Checking a proposed bound for the XYZ model on a square

Each site has a spin ½ with Pauli matrices X, Y, Z, and a string is a product of these. A bound on the lowest eigenvalue E₀ is claimed by adding the numbered lines. Is the proof sound, and is the claim true?
  (a) H = −2X₁X₂ − 2X₁X₄ − 2X₂X₃ − 2X₃X₄ + Y₁Y₂ + Y₁Y₄ + Y₂Y₃ + Y₃Y₄ + 4Z₁Z₂ + 4Z₁Z₄ + 4Z₂Z₃ + 4Z₃Z₄
    (1) −2X₁X₂ + Y₁Y₂ + 4Z₁Z₂ ≥ −5, as the strings commute, and their product keeps the three terms from all being negative
    (2) −2X₁X₄ + Y₁Y₄ + 4Z₁Z₄ ≥ −5, as one term is frustrated
    (3) −2X₂X₃ + 4Z₃Z₄ ≥ −2√5, as these anticommute
    (4) 4Z₂Z₃ + Y₃Y₄ ≥ −√17, as these anticommute
    (5) Y₂Y₃ − X₃X₄ ≥ −√2, as these anticommute
    Claim: E₀ ≥ −10 − √2 − 2√5 − √17
  (b) H = −3X₁X₂ − 3X₁X₄ − 3X₂X₃ − 3X₃X₄ − 3Y₁Y₂ − 3Y₁Y₄ − 3Y₂Y₃ − 3Y₃Y₄ + Z₁Z₂ + Z₁Z₄ + Z₂Z₃ + Z₃Z₄
    (1) −3X₁X₄ − 3Y₁Y₄ + Z₁Z₄ ≥ −5, as one term is frustrated
    (2) −3X₁X₂ ≥ −3
    (3) Z₁Z₂ ≥ −1
    (4) −3Y₁Y₂ − 3X₂X₃ ≥ −3√2, as these anticommute
    (5) Z₂Z₃ − 3Y₃Y₄ ≥ −√10, as these anticommute
    (6) −3Y₂Y₃ − 3X₃X₄ ≥ −3√2, as these anticommute
    (7) Z₃Z₄ ≥ −1
    Claim: E₀ ≥ −10 − 6√2 − √10

Proved bounds are rounded outwards (lower ones down, upper ones up). Percentages come from the rounded numbers as printed.

(a) Line by line:
(1) (−X₁X₂)(Y₁Y₂) = Z₁Z₂, so when the first two terms are negative the third is positive. The cheapest term to give up leaves −5.
(2) (−X₁X₄)(Y₁Y₄) = Z₁Z₄, so when the first two terms are negative the third is positive. The cheapest term to give up leaves −5.
(3) (−2X₂X₃ + 4Z₃Z₄)² = 20, so the minimum is −2√5.
(4) (4Z₂Z₃ + Y₃Y₄)² = 17, so the minimum is −√17.
(5) (Y₂Y₃ − X₃X₄)² = 2, so the minimum is −√2.
The left sides add up to H − (−X₃X₄), not to H. With the missing term bounded by its size, the argument proves only E₀ ≥ −5 − 5 − 2√5 − √17 − √2 − 1 = −11 − √2 − 2√5 − √17 ≥ −21.0095, against the claimed −10 − √2 − 2√5 − √17 ≈ −20.0095.

For an upper bound, take the uniform mixture with Z₁Z₂ = Z₂Z₃ = Z₁Z₄ = −1. Only products of the fixed strings have nonzero means, so ⟨X₁X₂⟩ = ⟨X₁X₄⟩ = ⟨X₂X₃⟩ = ⟨X₃X₄⟩ = ⟨Y₁Y₂⟩ = ⟨Y₁Y₄⟩ = ⟨Y₂Y₃⟩ = ⟨Y₃Y₄⟩ = 0, ⟨Z₃Z₄⟩ = −1. This gives ⟨H⟩ = 4·(−1) + 4·(−1) + 4·(−1) + 4·(−1) = −16. That does not contradict the claim.

On any set of mutually anticommuting strings P, Σ⟨P⟩² ≤ 1, because the operator Σ⟨P⟩P has the mean Σ⟨P⟩² and squares to that same number. These inequalities can be added with weights. The weighted sets
  2 × {X₂X₃, Z₁Z₂}
  2 × {X₁X₂, Z₂Z₃}
  1 × {Y₁Y₂, Z₂Z₃}
  1 × {Y₂Y₃, Z₁Z₂}
  2 × {X₃X₄, Z₁Z₄}
  2 × {X₁X₄, Z₃Z₄}
  1 × {Y₁Y₄, Z₃Z₄}
  1 × {Y₃Y₄, Z₁Z₄}
add up to 2⟨X₁X₂⟩² + 2⟨X₁X₄⟩² + 2⟨X₂X₃⟩² + 2⟨X₃X₄⟩² + ⟨Y₁Y₂⟩² + ⟨Y₁Y₄⟩² + ⟨Y₂Y₃⟩² + ⟨Y₃Y₄⟩² + 3⟨Z₁Z₂⟩² + 3⟨Z₁Z₄⟩² + 3⟨Z₂Z₃⟩² + 3⟨Z₃Z₄⟩² ≤ 12. By Cauchy–Schwarz, with each squared coupling divided by its coefficient in that sum,
  ⟨H⟩² ≤ 12·(4/2 + 4/2 + 4/2 + 4/2 + 1 + 1 + 1 + 1 + 16/3 + 16/3 + 16/3 + 16/3) = 400,
so E₀ ≥ −20. The claim is true, though its proof was not sound.

Hence −20 ≤ E₀ ≤ −16, a gap of 25% of the trial energy's depth below the spectrum's mean (at 0). Numerically (uncertified) E₀ ≈ −16.5576, so the lower bound has 86% of the slack.

(b) Line by line:
(1) (−X₁X₄)(−Y₁Y₄) = −Z₁Z₄, so when the first two terms are negative the third is negative too. The least value is −7, not −5.
(2) (−3X₁X₂)² = 9, so the minimum is −3.
(3) (Z₁Z₂)² = 1, so the minimum is −1.
(4) (−3Y₁Y₂ − 3X₂X₃)² = 18, so the minimum is −3√2.
(5) (Z₂Z₃ − 3Y₃Y₄)² = 10, so the minimum is −√10.
(6) (−3Y₂Y₃ − 3X₃X₄)² = 18, so the minimum is −3√2.
(7) (Z₃Z₄)² = 1, so the minimum is −1.
The left sides add up to H. With line (1) corrected, the argument proves only E₀ ≥ −7 − 3 − 1 − 3√2 − √10 − 3√2 − 1 = −12 − 6√2 − √10 ≥ −23.6476, against the claimed −10 − 6√2 − √10 ≈ −21.6476.

For an upper bound, start from the state with X₁X₂ = Y₁Y₂ = X₃X₄ = Y₃Y₄ = 1. With c = cos θ and s = sin θ, U = exp(iθG/2) has U†PU = cP + i·sPG if P anticommutes with G. Apply U in turn for
  G = Y₂Z₃X₄, c₁ = 4/5, s₁ = −3/5
  G = X₁Y₃Z₄, c₂ = 21/29, s₂ = 20/29
  G = Z₁X₃Y₄, c₃ = 40/41, s₃ = −9/41
Only products of the fixed strings have nonzero means in the starting state, so ⟨X₁X₂⟩ = ⟨X₃X₄⟩ = c₁c₃ − s₁s₂s₃ = 20/29, ⟨X₁X₄⟩ = ⟨X₂X₃⟩ = s₂ = 20/29, ⟨Y₁Y₂⟩ = ⟨Y₃Y₄⟩ = c₂c₃ = 840/1189, ⟨Y₁Y₄⟩ = ⟨Y₂Y₃⟩ = −s₁c₃ − c₁s₂s₃ = 840/1189, ⟨Z₁Z₂⟩ = ⟨Z₃Z₄⟩ = −c₁c₂ = −84/145, ⟨Z₁Z₄⟩ = ⟨Z₂Z₃⟩ = s₁s₂c₃ + c₁s₃ = −84/145. This gives ⟨H⟩ = −3·(20/29) − 3·(20/29) − 3·(20/29) − 3·(20/29) − 3·(840/1189) − 3·(840/1189) − 3·(840/1189) − 3·(840/1189) − 84/145 − 84/145 − 84/145 − 84/145 ≤ −19.0708. That does not contradict the claim.

The weighted sets
  1 × {X₂X₃, Z₁Z₂}
  2 × {X₂X₃, Y₁Y₂}
  1 × {Y₁Y₂, Z₂Z₃}
  3 × {X₁X₂, Y₂Y₃}
  1 × {X₃X₄, Z₁Z₄}
  2 × {X₃X₄, Y₁Y₄}
  1 × {Y₁Y₄, Z₃Z₄}
  3 × {X₁X₄, Y₃Y₄}
add up to 3⟨X₁X₂⟩² + 3⟨X₁X₄⟩² + 3⟨X₂X₃⟩² + 3⟨X₃X₄⟩² + 3⟨Y₁Y₂⟩² + 3⟨Y₁Y₄⟩² + 3⟨Y₂Y₃⟩² + 3⟨Y₃Y₄⟩² + ⟨Z₁Z₂⟩² + ⟨Z₁Z₄⟩² + ⟨Z₂Z₃⟩² + ⟨Z₃Z₄⟩² ≤ 14. By Cauchy–Schwarz,
  ⟨H⟩² ≤ 14·(9/3 + 9/3 + 9/3 + 9/3 + 9/3 + 9/3 + 9/3 + 9/3 + 1 + 1 + 1 + 1) = 392,
so E₀ ≥ −14√2 ≥ −19.7990. The claim is true, though its proof was not sound.

Hence −19.7990 ≤ E₀ ≤ −19.0708, a gap of 3.8% of the trial energy's depth below the spectrum's mean (at 0). Numerically E₀ ≈ −19.0880, so the lower bound has 98% of the slack.